Is there a gap in a four-state chain with the moves 01 ↔ 32, 03 ↔ 33, 11 ↔ 22 and 20 ↔ 23?

Each site of an infinite chain has the states |0⟩, |1⟩, |2⟩, |3⟩, and H = Σhᵢ, where hᵢ acts on 2 consecutive sites as P₁ + 3P₂ + P₃ + 2P₄, with orthogonal projectors on
P₁: 2|01⟩ − 3|32⟩
P₂: 3|03⟩ + |33⟩
P₃: 3|11⟩ − |22⟩
P₄: 2|20⟩ − |23⟩
Bound Δ, the infimum of the positive spectrum over all finite defects and domain walls between zero-energy states.

All bounds are rounded outwards (lower ones down, upper ones up).

The moves conserve the count N(1) + N(2). Up to period 3, the repeating patterns on which no term acts are 0, 12, 13 and 021.

On 3 sites, h₁+h₂ splits the strings on which it acts into connected classes. Those with the lowest nonzero levels are:
001 032 301 332: [[40,−60,0,0], [−60,441,0,117], [0,0,40,−60], [0,117,−60,129]]/130, characteristic polynomial x(x − 1)(13x² − 52x + 12), eigenvalues 0, (26 − 2√130)/13, 1, (26 + 2√130)/13
010 013 320 323: [[20,0,−30,0], [0,20,0,−30], [−30,0,149,−52], [0,−30,−52,71]]/65, characteristic polynomial x(x − 1)(13x² − 39x + 8), eigenvalues 0, (39 − √1105)/26, 1, (39 + √1105)/26
011 022 321: [[157,−39,−60], [−39,13,0], [−60,0,90]]/130, characteristic polynomial x(65x² − 130x + 47), eigenvalues 0, (65 − 3√130)/65, (65 + 3√130)/65
012 311 322: [[40,0,−60], [0,117,−39], [−60,−39,103]]/130, characteristic polynomial x(130x² − 260x + 121), eigenvalues 0, 0.737, 1.26
111 122 221: [[18,−3,−3], [−3,1,0], [−3,0,1]]/10, eigenvalues 0, 1/10, 19/10
201 202 231 232: [[124,0,−52,−30], [0,104,0,−52], [−52,0,26,0], [−30,−52,0,71]]/65, characteristic polynomial x(x − 2)(13x² − 39x + 16), eigenvalues 0, (39 − √689)/26, 2, (39 + √689)/26
203 233: [[43,1], [1,7]]/10, characteristic polynomial x² − 5x + 3, eigenvalues (5 − √13)/2, (5 + √13)/2

Lower bounds. Let εₘ be the least nonzero level of m consecutive terms with open ends. Terms more than 1 apart commute, so their products are ≥ 0, and ‖h‖ ≤ 3. Squaring the block and adding its translates, as Knabe did, then gives Δ ≥ (mεₘ − 3)/(m − 1), which no length below makes positive. A semidefinite program also looks for a γ for which H² − γH splits into positive m-term pieces and positive distant products, so Δ ≥ γ.
m | largest matrix | εₘ ≥ | in the class of | unknowns in the program | γ | seconds
2 | 4 | 1/10 | 111 | 4 | fails (≈ −0.98) | 0.03
3 | 8 | 0.0203 | 0011 | 52 | fails (≈ −0.18) | 0.08
4 | 16 | 0.0143 | 01210 | 472 | fails (≈ −0.079) | 0.5
5 | 32 | 0.00456 | 201110 | – | not run | 0.3
6 | 64 | 0.00423 | 0101110 | – | not run | 1

Upper bounds. H maps a finite defect in such patterns only to other shapes and positions of it, and any positive level among these is at least Δ (z is the Bloch phase per step, tried at ±1). A search of hundreds of defects for low levels gave these examples:
- …000 2 000… and …000 23 000… form a closed class, which stays in place. On it 5H = [[8,−4], [−4,2]]. Here there is 1 zero mode, and the next level is 2.
- …000 203 000… and …000 233 000… form a closed class, which stays in place. On it 10H = [[43,1], [1,7]]. Here the lowest level is (5 − √13)/2 ≤ 0.6973.
- …1212 2 2121… and …2121 1 1212… form a closed class, which travels in steps of 2. On it 10H = [[2,−3−3z⁻¹], [−3−3z,18]]. Its rank is 1 at z = 1, with null vector (3, 1), but 2 at z = −1. So a band rises continuously from zero, as about 0.18 times the squared change in wave number.

Hence Δ = 0, and no block of any length could give a positive bound.